Two equal rooms joined by one door

The hard box 0 < x < 14, 0 < y < 4 has a thin hard wall at x = 7, open for 1 < y < 2. Bound the lowest levels of the continuum −∇².

Bounds, including those on the lowest level's shift, are rounded outwards (lower ones down, upper ones up). Gaps and the shift come from the printed numbers.

Without the wall, the first levels are 53π²/784 = 0.6672 and 65π²/784 = 0.818271. With the door shut, the first is 65π²/784 = 0.818271. At energy E, the mode sin qy with q = mπ/4 has κ = √(q² − E), and with unit value at the wall and zero at both ends, its slope drops there by D = 2κ coth 7κ.

Weinstein's method lowers the levels by relaxing ψ = 0 on the wall to the single condition ∫gψ dy = 0. Take g = 2 on (0, 0.75), 9 on (0.75, 1), 12 on (2, 2.25) and 3 on (2.25, 4), so that G = ∫g sin qy dy = [2 + 7 cos(3q/4) − 9 cos(q) + 12 cos(2q) − 9 cos(9q/4) − 3 cos(4q)]/q. At E = 0.804:

m | κ | D | G | G²/D ≤
1 | 0.432608i | −7.601 | 7.9095 | −8.230
2 | 1.2897 | 2.579 | −1.277 | 0.633
3 | 2.179 | 4.358 | 2.121 | 1.033
4 | 3.011 | 6.022 | 2.765 | 1.270
5 | 3.8233 | 7.647 | 3.051 | 1.218
6 | 4.6263 | 9.253 | −3.400 | 1.250
7 | 5.424 | 10.85 | −2.561 | 0.605
8 | 6.219 | 12.44 | 0.318 | 0.009
9 | 7.011 | 14.02 | 1.606 | 0.184
10 | 7.803 | 15.61 | −1.270 | 0.104

The later terms add at most 1.528, for a total of at most −0.396. A negative total means that the constraint removes the one level below E, so λ₁ ≥ 0.804. From above, let ψ solve −∇²ψ = Eψ in each room. Across the door it is piecewise linear, with 0 at the ends and 1 at 1.5. Its transform is F = [−2 sin(q) + 4 sin(3q/2) − 2 sin(2q)]/q². At E = 0.811:

m | κ | D | F | F²D ≤
1 | 0.440624i | −15.383 | 0.45603 | −3.199
2 | 1.287 | 2.574 | 0.336 | 0.291
3 | 2.1773 | 4.355 | −0.1702 | 0.127
4 | 3.010 | 6.020 | −0.4053 | 0.989
5 | 3.82234 | 7.6447 | −0.13725 | 0.145
6 | 4.6255 | 9.251 | 0.2174 | 0.438
7 | 5.424 | 10.85 | 0.2352 | 0.601
9 | 7.011 | 14.02 | −0.1423 | 0.284
10 | 7.802 | 15.60 | −0.0783 | 0.096
11 | 8.592 | 17.18 | 0.028 | 0.014

The modes that the table skips have F = 0. The later terms add at most 0.125, for a total of at most −0.089. This has the sign of ∫|∇ψ|² − Eψ², so λ₁ ≤ 0.811. With several functions of each kind the sums become matrices, whose negative eigenvalues count the levels. The first row below starts afresh, with a constant g on each piece of wall and a single hat function in each door, and later rows subdivide these, most finely near the wall's tips. Levels that the first row already fixes to within 0.05% are left out.

functions g, ψ | λ₁ | λ₃ | λ₅ | λ₁'s gap/shift | time
2, 1 | 0.794 to 0.811 | 1.324 to 1.392 | 2.18 to 2.36 | 161% | 0.1 s
7, 3 | 0.8062 to 0.8092 | 1.372 to 1.385 | 2.307 to 2.337 | 28% | 0.1 s
13, 7 | 0.80735 to 0.80806 | 1.377 to 1.381 | 2.318 to 2.327 | 6.7% | 0.2 s
27, 17 | 0.807680 to 0.807737 | 1.378 to 1.379 | 2.322 to 2.323 | 0.54% | 0.3 s

The shift of λ₁ from the shut room is 0.01053 to 0.01060, and the table divides by the first. This shift is also the splitting from the lowest odd state, since that ignores the door.